Gap of a frustration-free condensate with 4 modes

N bosons with annihilators a, b, c, d have the Hamiltonian H/N, where H = B₁†B₁ + B₂†B₂ + B₃†B₃ + B₄†B₄ + B₅†B₅ + B₆†B₆ + B₇†B₇ and
B₁ = a² − 4bc
B₂ = ab − ac
B₃ = ac − ad
B₄ = ac − 2bd
B₅ = b² − bc
B₆ = b² − d²
B₇ = c² − d²
Bound the least nonzero level Δ as N → ∞.

All bounds are rounded outwards (lower ones down, upper ones up). The percentage width comes from the printed bounds.

H is a sum of positive terms hᵢⱼ, one for each pair of particles. On monomials in the creation operators it acts by differentiation, and is an integer matrix. Two particles: H = [[2,0,−4,0,0], [0,4,−1,0,−2], [−8,−2,17,0,0], [0,0,0,2,−2], [0,−2,0,−2,4]] on a²,b²,bc,c²,d²; H = [[1,−1,0,0], [−1,3,−1,−2], [0,−1,1,0], [0,−2,0,4]] on ab,ac,ad,bd; and H = 0 on any other pair. So a pair term has norm at most 19.017.

Upper bounds. A condensate φ on which every B vanishes has zero energy. Move one boson to an eigenvector of the weighted sum of ∇B∇Bᵀ/|φ|². That state is an eigenstate of H/N up to an error of order 1/√N, so each nonzero eigenvalue x is at least Δ. For example, by amplitudes a:b:c:d,
2:1:1:1 has [[17,−18,−14,−2], [−18,29,7,0], [−14,7,33,−12], [−2,0,−12,16]]/7, x(49x³ − 665x² + 2558x − 2588) = 0, so Δ ≤ 1.597.

Lower bounds. H² sums products of pair terms that coincide (≥ 0), share one particle (T) or are disjoint (R ≥ 0). If T + tR ≥ κH for n particles and some fixed t, averaging over the n-subsets of N particles gives T + tR(n − 3)/(N − 3) ≥ κH(N − 2)/(n − 2). For large N the left side is at most H², so Δ ≥ κ/(n − 2).

Lower bounds on Δ as n grows. Knabe's version uses only the n-particle gap ε and the pair term's norm, and the other columns are κ/(n − 2):
n | largest matrix | gap ε of H ≥ | Knabe (ε − 19.017)/(n − 2) | t = 0 | t = 1 | t = 100 | seconds
3 | 20 | 0.5524 | none | fails (≈ −4.8) | fails (≈ −4.8) | fails (≈ −4.8) | 0.02
4 | 35 | 1.662 | none | fails (≈ −2.7) | fails (≈ −2.0) | 0.411 | 0.03
5 | 56 | 3.2 | none | fails (≈ −1.7) | fails (≈ −0.78) | 1.529 | 0.03
7 | 120 | 7.573 | none | fails (≈ −0.72) | 0.455 | 1.567 | 0.06
10 | 286 | 12.84 | none | fails (≈ −0.16) | 0.883 | 1.580 | 0.3

So 1.580 ≤ Δ ≤ 1.597, a width of 1.1% of the upper bound. A worst state (uncertified) at n = 10, t = 100 has mean composition 53:15:14:18%, against 57.1:14.3:14.3:14.3% for the best condensate above.